Delsarte–Yudin and Cohn–Woo three-point bounds for 60 particles on the sphere S⁴ with the long-range repulsion −r

N = 60 classical particles lie on the unit sphere in ℝ⁵, and r is the chord between two. The energy E sums −r over all 1770 pairs, and E₀ is its minimum.

Bounds are rounded outwards (lower ones down, upper ones up). The percentages that pairs and triples leave or close come from the printed bounds.

With t = x·y = 1 − r²/2, a pair has f(t) = −(2 − 2t)^(1/2). The zonal polynomials of S⁴ are P₁ = t, P₂ = (5t² − 1)/4, P₃ = (7t³ − 3t)/4, P₄ = (21t⁴ − 14t² + 1)/8, P₅ = (33t⁵ − 30t³ + 5t)/8, P₆ = (429t⁶ − 495t⁴ + 135t² − 5)/64, … By the addition theorem, each structure factor S_k = 1 + (1/30) Σ_pairs P_k(t) is a sum of squares. For h = Σ c_k P_k,
E = 1800 c₀ − 30 h(1) + Σ_pairs (f − h) + 30 Σ_(k≥1) c_k S_k,
so E₀ ≥ 1800 c₀ − 30 h(1) if h ≤ f and c₁, c₂, … ≥ 0.

Where should h touch f? The uniform moments are ⟨t^j⟩ = 0, 1/5, 0, 3/35, 0, 1/21, 0, … If S₁ to S_m vanished, a particle's 59 partners would have Σ t^j = 60⟨t^j⟩ − 1 = −1, 11, −1, 29/7, −1, 13/7, −1, … up to j = m. Rule m, the Gauss or Radau quadrature for these sums, puts w partners at each root t of a polynomial. As f's derivatives are nonnegative, its Hermite interpolant there is an h ≤ f. Each has c_k ≥ 0, and proves E₀ ≥ 30 Σ w f. The last column is the rule's own 1 + Σ w P_(m+1)(t), which no real configuration can make negative. All entries are calculated from the unrounded t and w.
m | polynomial | t (w) | f(t) | lower bound | S_(m+1)
1 | 59t + 1 | −0.017 (59) | −1.426 | −2524.3 | −14
2 | (t + 1)(29t − 5) | −1 (9.53), 5/29 (49.47) | −2.000, −1.287 | −2481.2 | −14
3 | 27t² + 2t − 5 | −0.469 (28.13), 0.395 (30.87) | −1.714, −1.100 | −2465.25 | −5.3
4 | (t + 1)(35t² − 6t − 5) | −1 (2.67), −0.302 (32.25), 0.473 (24.09) | −2.000, −1.614, −1.026 | −2462.64 | −4.8
5 | 28t³ + 7t² − 10t − 1 | −0.692 (11.46), −0.096 (29.4), 0.538 (18.14) | −1.839, −1.481, −0.9615 | −2461.599 | −1.1
6 | (t + 1)(63t³ + 7t² − 21t − 1) | −1 (0.67), −0.613 (13.68), −0.047 (27.61), 0.549 (17.04) | −2.000, −1.796, −1.447, −0.9499 | −2461.501 | 1.6
At m = 7, 21t⁴ + 42t³ − 14t − 1 has a root outside (−1, 1). Rule 6 has S₈ = 5.0, S₉ = −1.0, S₁₀ = −0.39, S₁₁ = 0.89, S₁₂ = 1.9. Imposing S_k ≥ 0 up to k = 22 gives −2461.4844.

For an explicit h of degree 5, round the nodes to −0.7, −0.7, −0.1, −0.1, 0.5, 0.5 (doubled where h is tangent). Calculated unrounded and shown to 6 decimals, f's divided differences are
order 0: −1.843909, −1.843909, −1.48324, −1.48324, −1, −1
order 1: 0.542326, 0.601115, 0.6742, 0.805399, 1
order 2: 0.097982, 0.121808, 0.218666, 0.324334
order 3: 0.039709, 0.080715, 0.176114
order 4: 0.034172, 0.079498
order 5: 0.037772
h = −1.843909 + 0.542326(t + 0.7) + 0.097982(t + 0.7)² + 0.039709(t + 0.7)²(t + 0.1) + 0.034172(t + 0.7)²(t + 0.1)² + 0.037772(t + 0.7)²(t + 0.1)²(t − 0.5)
= −1.414249 + 0.706415t + 0.173699t² + 0.093629t³ + 0.075721t⁴ + 0.037772t⁵
= −1.373019 + 0.755535 P₁ + 0.179344 P₂ + 0.073124 P₃ + 0.028846 P₄ + 0.009157 P₅.
Here f − h = (t + 0.7)²(t + 0.1)²(t − 0.5)² f⁽⁶⁾(ξ)/720 ≥ 0, h(1) = −0.327013 and E₀ ≥ −2461.63.

Could real particles follow rule 6? Call its shells A, B, C, D. The polynomials ℓ_a = Σ ℓ_ak P_k that are 1 on shell a and 0 on the others are −0.0111 − 0.1667 P₁ − 0.1556 P₂ − P₃, 0.2899 − 0.3892 P₁ + 1.567 P₂ + 2.2461 P₃, 0.3847 − 0.4861 P₁ − 2.6496 P₂ − 1.7789 P₃, 0.3365 + 1.0419 P₁ + 1.2382 P₂ + 0.5328 P₃. Sums of their products would be uniform averages, so a pair in shell c, at t, would carry 60 Σ ℓ_ak ℓ_bk P_k(t)/n_k − ℓ_a(1)δ_bc − ℓ_b(1)δ_ac triangles with the other sides a and b, where n_k = 1, 5, 14, 30 counts harmonics. The table uses the unrounded t and ℓ, and takes each triangle on one of its sides.
ab on c | Gram determinant | count
AA on A | −4 | 0.444
AB on A | −2.601 | −1.238
AC on A | −1.097 | 1.51
AD on A | −0.204 | −1.05
BB on A | −1.502 | 3.659
BC on A | −0.436 | −5.381
BD on A | −0.004 | 16.642
CC on A | −0.009 | 29.802
CD on A | −0.252 | 1.679
DD on A | −1.205 | −0.23
BB on B | −0.587 | −0.615
BC on B | 0.211 | 5.472
BD on B | 0.36 | 7.647
CC on B | 0.617 | 14.102
CD on B | 0.353 | 8.298
DD on B | −0.347 | 0.285
CC on C | 0.993 | 10.589
CD on C | 0.697 | 8.313
DD on C | 0.367 | 4.575
DD on D | 0.427 | 8.409
The count is negative for AB on A, AD on A, BC on A, DD on A and BB on B. The count is positive, although a negative determinant forbids the triangle, for AA on A, AC on A, BB on A, BD on A, CC on A, CD on A and DD on B.

For three distinct particles x, y, z let u = x·y, v = x·z, p = y·z − uv and q = (1 − u²)(1 − v²). The zonal polynomials of the azimuths about x become Q₀ = 1, Q₁ = p, Q₂ = (4p² − q)/3, Q₃ = 2p³ − pq, Q₄ = (16p⁴ − 12p²q + q²)/5, Q₅ = (16p⁵ − 16p³q + 3pq²)/3, … Averaged over triples, M_k[i, j] = 58⟨u^i v^j Q_k⟩ + ⟨u^(i+j) (1 − u²)^k⟩ is positive semidefinite, by the same addition theorem, and the Gram determinant requires q ≥ p². A semidefinite program adds this up to total degree D, and interval arithmetic verifies its bound.
D | moments | nearest shells t (w) with w > 0.06, uncertified | lower bound | seconds
12 | 101 | …, −0.67 (9.6), −0.35 (8.3), −0.01 (23.8), 0.54 (0.5), 0.55 (16.2) | −2461.4842 | 0.8
14 | 146 | …, −0.34 (7.8), −0.02 (22.2), 0.14 (1.7), 0.55 (16.2), 0.62 (0.2) | −2461.4768 | 2.2
16 | 203 | …, −0.22 (8.5), 0.02 (19.5), 0.36 (0.5), 0.56 (16), 0.66 (0.1) | −2461.4658 | 9.1

The best of 1000 numerical descents has, numerically, 12 kinds of site, with t from −0.993 to 0.657. Its verified energy gives −2461.4658 ≤ E₀ ≤ −2461.3950. Random positions average −2427.43, so the correlation energy (the amount that the upper bound saves) is 33.97. Pairs alone leave 0.26% of the correlation energy. Triples close 0.2% of that at D = 12, 8.5% at D = 14 and 20.8% at D = 16, leaving 0.21%.

At D = 16 the gain over pairs (uncertified) falls to 28% without M₁, 47% without M₂, 40% without M₃, 87% without M₄ and 94% without M₅. It stays above 95% without any one of q ≥ p² and M₀. These tests don't cover the other constraints. S₁ to S₁₀ are 0, 0, 0, 0, 0, 0.043, 2.3, 3.0, 0.52, 0 in the relaxed optimum (where 0 means under 10⁻⁴) and 1.6×10⁻¹⁰, 5.4×10⁻⁵, 0.00042, 0.0055, 0.013, 0.18, 2.5, 2.3, 0.44, 0.39 in the trial. On the trial, the certificate's slack comes from penalized triangles (39%), M₂ (17%), M₄ (14%), M₃ (13%), the S_k (6%) and smaller terms (11%). No pair's slack can exceed the gap, so interval bounds on it show that a ground state has every r ≥ 0.13.